Effective mass along ∇x from the ground state's density, in a rectangular lattice with plane group p2gg

In the infinite continuum, H = −∇² + (∇²√ρ)/√ρ has ground state √ρ, where

ρ = 1 + 0.4 C₁ − 0.9 C₂
C₁ = cos x cos y
C₂ = sin 2x sin y

The coordinates are the phases of the reciprocal basis vectors, in which ∇² = ∂x² + 0.75∂y². For small k along ∇x the lowest band is φ|k|². Bound φ = m/m*, which is also a mean-field condensate's superfluid fraction at this density.

Bounds are rounded outwards (lower ones down, upper ones up). Percentages come from the printed numbers.

For periodic u, the state √ρ exp(iκ(x + u)) has energy κ²J, where J = ⟨ρ|∇(x + u)|²⟩ is a mean over the cell. The best u is exact to order κ², so φ = min J. Subdividing the cell proves 0.05 ≤ ρ ≤ 1.95, so φ ≥ 0.05. By Cauchy–Schwarz, any conserved current also gives a lower bound. A uniform one gives φ ≥ 1/⟨1/ρ⟩ ≥ 0.60, and straight streamlines (Leggett) the mean of each line's harmonic mean, φ ≥ 0.65. At fixed x, ρ averages to 1, so no u(x) improves on φ ≤ 1.

Any u has a residual r = ∇·ρ∇(x + u), and correcting it would lower J by exactly ⟨r (−∇·ρ∇)⁻¹ r⟩. Replacing ρ there by its extremes puts the minimum between J − R/0.05 and J − R/1.95, where R = ⟨r (−∇²)⁻¹ r⟩. These eight waves are needed, with −∇²f = tf:

wave | t | mean square
f₁ = sin x cos y | 1.75 | 1/4
f₂ = cos 2x sin y | 4.75 | 1/4
f₃ = sin 2x | 4 | 1/2
f₄ = cos x sin 2y | 4 | 1/4
f₅ = sin 2x cos 2y | 7 | 1/4
f₆ = cos 3x sin 2y | 12 | 1/4
f₇ = sin 4x | 16 | 1/2
f₈ = sin 4x cos 2y | 19 | 1/4

∇x·∇C₁ = −f₁ and ∇x·∇C₂ = 2 f₂. So u = 0 has r = −0.4 f₁ − 1.8 f₂ and R = 0.4²×(1/4)/1.75 + 1.8²×(1/4)/4.75 ≈ 0.1934, giving −2.87 ≤ φ ≤ 0.91, which gains nothing from below. Next vary u in f₁ and f₂.

−∇·(C₁∇f₁) = (1/2) f₃ + (7/8) f₅
−∇·(C₂∇f₁) = (1/8) f₄ − (9/8) f₆
−∇·(C₁∇f₂) = (7/8) f₄ + (15/8) f₆
−∇·(C₂∇f₂) = 2 f₇ − (19/8) f₈

With coefficients c₁ and c₂, J = 1 + 0.2 c₁ + 0.9 c₂ + 0.4375 c₁² + 1.1875 c₂². Near its minimum, u = −0.23 f₁ − 0.38 f₂ has J ≈ 0.807 and
r = 0.0025 f₁ + 0.005 f₂ + 0.046 f₃ + 0.107125 f₄ + 0.0805 f₅ + 0.517875 f₆ − 0.684 f₇ + 0.81225 f₈.
Then R ≈ 0.0301 (its largest parts being 49% from f₇, 29% from f₈ and 19% from f₆), so 0.20 ≤ φ ≤ 0.80. The best u has the symmetry of ∇x·∇ρ, and all such waves up to a cutoff give:

symmetrized waves in u | J ≤ | φ ≥ | φ ≤ | width/(1 − φ) | time
5 with t ≤ 4.75 | 0.81 | 0.21 | 0.80 | 240% | 1 ms
11 with t ≤ 12 | 0.80 | 0.30 | 0.79 | 199% | 0.7 ms
27 with t ≤ 28 | 0.77 | 0.62 | 0.77 | 61% | 0.9 ms
61 with t ≤ 64.75 | 0.758 | 0.726 | 0.758 | 13% | 3 ms
136 with t ≤ 148 | 0.7547 | 0.7509 | 0.7546 | 1.5% | 3 ms
300 with t ≤ 331 | 0.75420 | 0.75385 | 0.75419 | 0.14% | 15 ms
448 with t ≤ 493.75 | 0.754154 | 0.754081 | 0.754152 | 0.029% | 25 ms

So 1.32599 ≤ m*/m ≤ 1.32612. Second order in ρ − 1 gives 1 − 0.1934, which is provably too high, by about 21% of 1 − φ. Along ∇y, φ lies in [0.939, 0.940], so that direction is lighter.

Changing the modulation gives:

ρ | second order | certified φ
1 + 0.2 C₁ − 0.45 C₂ | 0.952 | [0.949, 0.950]
1 − 0.9 C₂ | 0.829 | [0.792, 0.793]
1 + 0.4 C₁ | 0.977 | [0.976, 0.977]